A Jastrow factor for the transverse-field Ising model on an infinite chain of linked triangles

Each site has a spin ½ with Pauli matrices X, Y, Z, and a string is a product of these. H is the sum of h over all shifts of the site numbers by multiples of 3. Enclose the ground-state energy per cell, e₀, for
  (a) h = −3Z₁Z₂ − 3Z₁Z₃ − 3Z₂Z₃ − 3Z₃Z₄ − 4X₁ − 4X₂ − 4X₃
  (b) h = −Z₁Z₂ − Z₁Z₃ − 2Z₂Z₃ − 2Z₃Z₄ − X₁ − X₂ − 2X₃
  (c) h = −Z₁Z₂ − Z₁Z₃ − Z₂Z₃ − Z₃Z₄ − 3X₁ − X₂ − 3X₃

Bounds are rounded outwards (lower ones down, upper ones up). Percentages come from the rounded numbers as printed.

(a) Call a bond broken if its ZZ term is positive, and let ψ be the product of a factor x for each broken bond. No off-diagonal element of H is positive, so the least value of Hψ/ψ is a lower bound (Barta). Flipping a spin multiplies ψ by x for each of its bonds that breaks, and by 1/x for each that heals. Divide the size of each ZZ coupling into shares for its first and second site. Then Hψ/ψ is a sum over sites of a field term, the coefficient of X times those factors, and a bond term, the shares of the broken bonds minus those of the others. Each site can be minimized separately. Take
bond | x | shares of its two sites
1–2 | 2/3 | 5/4, 7/4
1–3 | 4/5 | 3/2, 3/2
2–3 | 2/3 | 2, 1
3–4 | 4/5 | 3/2, 3/2
Each line names a site's bonds, up to shifts, and gives its field term plus its bond term for every pattern, in binary order with 1 for broken (00, 01, 10, 11 for two bonds):
  site 1 (3–4, 1–2, 1–3), x = (4/5, 2/3, 4/5), shares (3/2, 5/4, 3/2): −128/75 − 17/4, −8/3 − 5/4, −96/25 − 7/4, −6 + 5/4, −8/3 − 5/4, −25/6 + 7/4, −6 + 5/4, −75/8 + 17/4; least −1787/300
  site 2 (1–2, 2–3), x = (2/3, 2/3), shares (7/4, 2): −16/9 − 15/4, −4 + 1/4, −4 − 1/4, −9 + 15/4; least −199/36
  site 3 (1–3, 2–3, 3–4), x = (4/5, 2/3, 4/5), shares (3/2, 1, 3/2): −128/75 − 4, −8/3 − 1, −96/25 − 2, −6 + 1, −8/3 − 1, −25/6 + 2, −6 + 1, −75/8 + 4; least −146/25
So e₀ ≥ −1787/300 − 199/36 − 146/25 = −3898/225 ≥ −17.3245.

For an upper bound, take these blocks side by side (unnormalized, with Z = 1 on ↑), repeated every three sites:
  4|↑⟩ + |↓⟩ on site 1, with ⟨X₁⟩ = 8/17, ⟨Z₁⟩ = 15/17
  3|↑⟩ + |↓⟩ on site 2, with ⟨X₂⟩ = 3/5, ⟨Z₂⟩ = 4/5
  4|↑⟩ + |↓⟩ on site 3, with ⟨X₃⟩ = 8/17, ⟨Z₃⟩ = 15/17
A term's mean is the product of its parts' means in the blocks. This gives ⟨h⟩ = −3·(15/17)·(4/5) − 3·(15/17)·(15/17) − 3·(4/5)·(15/17) − 3·(15/17)·(15/17) − 4·(8/17) − 4·(3/5) − 4·(8/17) ≤ −15.0712.

Hence −17.3245 ≤ e₀ ≤ −15.0712, a gap of 15% of the trial energy's depth below the spectrum's mean (at 0). A ring of 12 sites gives −15.273 (uncertified).

(b) Take
bond | x | shares of its two sites
1–2 | 3/5 | 1/2, 1/2
1–3 | 4/5 | 1/4, 3/4
2–3 | 3/5 | 1, 1
3–4 | 2/3 | 5/4, 3/4
The site terms are
  site 1 (3–4, 1–2, 1–3), x = (2/3, 3/5, 4/5), shares (3/4, 1/2, 1/4): −8/25 − 3/2, −1/2 − 1, −8/9 − 1/2, −25/18, −18/25, −9/8 + 1/2, −2 + 1, −25/8 + 3/2; least −91/50
  site 2 (1–2, 2–3), x = (3/5, 3/5), shares (1/2, 1): −9/25 − 3/2, −1 + 1/2, −1 − 1/2, −25/9 + 3/2; least −93/50
  site 3 (1–3, 2–3, 3–4), x = (4/5, 3/5, 2/3), shares (3/4, 1, 5/4): −16/25 − 3, −36/25 − 1/2, −16/9 − 1, −4 + 3/2, −1 − 3/2, −9/4 + 1, −25/9 + 1/2, −25/4 + 3; least −91/25
So e₀ ≥ −91/50 − 93/50 − 91/25 = −7.32.

For an upper bound, take these blocks side by side, repeated every three sites:
  7|↑⟩ + |↓⟩ on site 1, with ⟨X₁⟩ = 7/25, ⟨Z₁⟩ = 24/25
  5|↑⟩ + |↓⟩ on site 2, with ⟨X₂⟩ = 5/13, ⟨Z₂⟩ = 12/13
  5|↑⟩ + |↓⟩ on site 3, with ⟨X₃⟩ = 5/13, ⟨Z₃⟩ = 12/13
This gives ⟨h⟩ = −(24/25)·(12/13) − (24/25)·(12/13) − 2·(12/13)·(12/13) − 2·(12/13)·(24/25) − 7/25 − 5/13 − 2·(5/13) ≤ −6.6826.

Hence −7.32 ≤ e₀ ≤ −6.6826, a gap of 9.5% of the trial energy's depth below the spectrum's mean (at 0). A ring of 12 sites gives −6.702.

(c) Take
bond | x | shares of its two sites
1–2 | 3/4 | 3/4, 1/4
1–3 | 7/8 | 1/2, 1/2
2–3 | 3/4 | 1/4, 3/4
3–4 | 7/8 | 1/2, 1/2
The site terms are
  sites 1 (3–4, 1–2, 1–3) and 3 (1–3, 2–3, 3–4), x = (7/8, 3/4, 7/8), shares (1/2, 3/4, 1/2): −441/256 − 7/4, −9/4 − 3/4, −49/16 − 1/4, −4 + 3/4, −9/4 − 3/4, −144/49 + 1/4, −4 + 3/4, −256/49 + 7/4; least −681/196
  site 2 (1–2, 2–3), x = (3/4, 3/4), shares (1/4, 1/4): −9/16 − 1/2, −1, −1, −16/9 + 1/2; least −23/18
So e₀ ≥ −681/196 − 23/18 − 681/196 = −3628/441 ≥ −8.2268.

For an upper bound, take the state, repeated every three sites:
  7|↑↑↑⟩ + 4|↑↑↓⟩ + 4|↑↓↑⟩ + 4|↑↓↓⟩ + 4|↓↑↑⟩ + 4|↓↑↓⟩ + 4|↓↓↑⟩ + 6|↓↓↓⟩ on sites 1, 2 and 3, with ⟨X₁⟩ = ⟨X₂⟩ = ⟨X₃⟩ = 168/181, ⟨Z₁⟩ = ⟨Z₃⟩ = 13/181, ⟨Z₁Z₂⟩ = ⟨Z₁Z₃⟩ = ⟨Z₂Z₃⟩ = 53/181
This gives ⟨h⟩ = −53/181 − 53/181 − 53/181 − (13/181)·(13/181) − 3·(168/181) − 168/181 − 3·(168/181) ≤ −7.3808.

Hence −8.2268 ≤ e₀ ≤ −7.3808, a gap of 11% of the trial energy's depth below the spectrum's mean (at 0). A ring of 12 sites gives −7.503.